The 2sσ level of SH¹⁶⁺ at R = 0.2 bohr

An electron in ℝ³ has H = −½Δ − 16/r_A − 1/r_B in atomic units, with A and B fixed 0.2 apart. In ξ = (r_A+r_B)/0.2 and η = (r_B−r_A)/0.2, 2sσ has axial angular momentum m = 0, one node in ξ and no node in η. We enclose the 2sσ eigenvalue E.

Bounds are rounded outwards (lower ones down, upper ones up). Gaps and percentages come from the printed numbers, unless stated otherwise.

At R = 0 the level is the 2s state of charge 17, at −289/8. At large R, 2sσ becomes A's n = 2 parabolic state with n₁ = 1, n₂ = 0, at −32.

With E = −50p², 2r_Ar_B(H−E) splits into
X = −∂(ξ²−1)∂ + p²(ξ²−1) − 3.4ξ on ξ > 1 and Y = −∂(1−η²)∂ + p²(1−η²) − 3η on |η| < 1.
Let α be X's second eigenvalue, and β Y's lowest. Both grow with p, and they cancel at the p of 2sσ. So any p and λ with α ≥ λ ≥ −β prove E ≥ −50p², and the reverse inequalities prove the reverse.

For a lower bound take p = 0.833 and λ = 0.75, and put ν = 3.4/2p = 100/49 and x = 1.666(ξ−1). Expand in Laguerre functions, f = e^(−x/2) Σ cₖLₖ(x). X is the diagonal 3.332(k+1/2) − ν(ν−1) − 3.4, plus D†D with D = x d/dx + x/2 − 51/49. D†D is a sum of squares that link neighbouring k. Dropping the squares that reach k ≥ 3 can only lower X − 0.75. It leaves a diagonal tail ≥ 5.38 and this form, exact in the proof and rounded here:
−4.608c₀² − 1.276c₁² + 2.056c₂² + (1.041c₀ + c₁)² + (0.04082c₁ + 2c₂)².
Gaussian elimination, here and below on the exact form, gives the pivots −3.52 (c₀), 0.0329 (c₁), 5.85 (c₂). Each negative one counts an eigenvalue under λ, and with one negative pivot, α ≥ 0.75.

On series Σ (2l+1)uₗPₗ(η) of Legendre polynomials, Y + 0.75 has the form Σ [(2l+1)(l²+l−2.25)uₗ² + 3(l+1)(uₗ−uₗ₊₁)² + 0.693889(l+1)(l+2)(uₗ−uₗ₊₂)²/(2l+3)]. Dropping the squares that reach l ≥ 4 leaves a tail ≥ 17.75 and this symmetric 4×4 band matrix:
l | diagonal | to l+1 | to l+2 | pivot
0 | 1.213 | −3 | −0.4626 | 1.21
1 | 9.083 | −6 | −0.8327 | 1.66
2 | 34.21 | −9 | – | 3.30
3 | 78.08 | – | – | 29.6
With no negative pivot, β ≥ −0.75 and E ≥ −50(0.833)² ≥ −34.70.

For an upper bound keep every square, but set the coefficients with k ≥ 3 or l ≥ 4 to zero, which can only raise α and β. At p = 0.827, λ = 0.73 and ν = 1700/827, X − 0.73 gives
−4.646c₀² − 1.338c₁² + 1.970c₂² + (1.056c₀ + c₁)² + (0.05562c₁ + 2c₂)² + (−0.9444c₂)²,
with pivots −3.53 (c₀), −0.0193 (c₁), 7.50 (c₂), so α < 0.73. Y + 0.73 gives Σ [(2l+1)(l²+l−2.27)uₗ² + 3(l+1)(uₗ−uₗ₊₁)² + 0.683929(l+1)(l+2)(uₗ−uₗ₊₂)²/(2l+3)], which is about −0.88 at (u₀, u₁, u₂, u₃) = (13, 5, 1, 0). So β < −0.73 and E < −34.19.

Keeping N Laguerre and L Legendre terms, and tuning p, gives these bounds on E. The spreads are the distances between the two bounds on α, and on β, at the true p.
N | L | α spread | β spread | lower | upper | gap/(−E) | time
0 | 0 | – | – | −69.0 | none | – | 5 ms
3 | 2 | 0.0002 | 1 | −42.3 | −33.4 | 26% | 6 ms
3 | 4 | 0.0002 | 0.007 | −34.453 | −34.404 | 0.14% | 6 ms
3 | 6 | 0.0002 | 2×10⁻⁶ | −34.4071 | −34.4057 | 0.0041% | 6 ms
4 | 6 | 3×10⁻⁵ | 2×10⁻⁶ | −34.40654 | −34.40634 | 0.00058% | 6 ms
5 | 6 | 4×10⁻⁶ | 2×10⁻⁶ | −34.406468 | −34.406422 | 0.00013% | 6 ms
6 | 8 | 9×10⁻⁷ | 1×10⁻¹⁰ | −34.4064409 | −34.4064346 | 1.8×10⁻⁵% | 7 ms
8 | 8 | 6×10⁻⁸ | 1×10⁻¹⁰ | −34.40643784 | −34.40643745 | 1.1×10⁻⁶% | 7 ms
The first row, with no squares, solves 6p + 1.7/p − 2.89/p² = 6.4. With long cuts but one whole group of squares omitted, the bound is −48.2 without 3(1−η) (40% too low), −43.2 without D†D (26% too low) and −37.1 without p²(1−η²) (7.8% too low).

Uncertified, the eigenfunctions of X and Y for 2sσ have ⟨ξ⟩ = 2.415, ⟨ξ²⟩ = 7.918, ⟨η⟩ = 0.611 and ⟨η²⟩ = 0.499. So ⟨1/r_A⟩ = 10(2.415 + 0.611)/(7.918 − 0.499) = 4.08, ⟨1/r_B⟩ = 10(2.415 − 0.611)/(7.918 − 0.499) = 2.43. Their unrounded values give ⟨−½Δ⟩ = 33.3 and, by the virial theorem, dE/dR = 5.6.

Changing B's charge at R = 0.2, cuts that reach a gap of 0.01% before rounding give:
Z_B | p | N | L | E
0 | 0.80 | 2 | 5 | [−32.002, −31.999]
0.25 | 0.81 | 2 | 5 | [−32.599, −32.596]
0.5 | 0.81 | 3 | 5 | [−33.198, −33.196]
0.75 | 0.82 | 3 | 5 | [−33.802, −33.799]
1 | 0.83 | 3 | 5 | [−34.409, −34.405]
1.25 | 0.84 | 3 | 5 | [−35.019, −35.015]
1.5 | 0.84 | 4 | 5 | [−35.631, −35.629]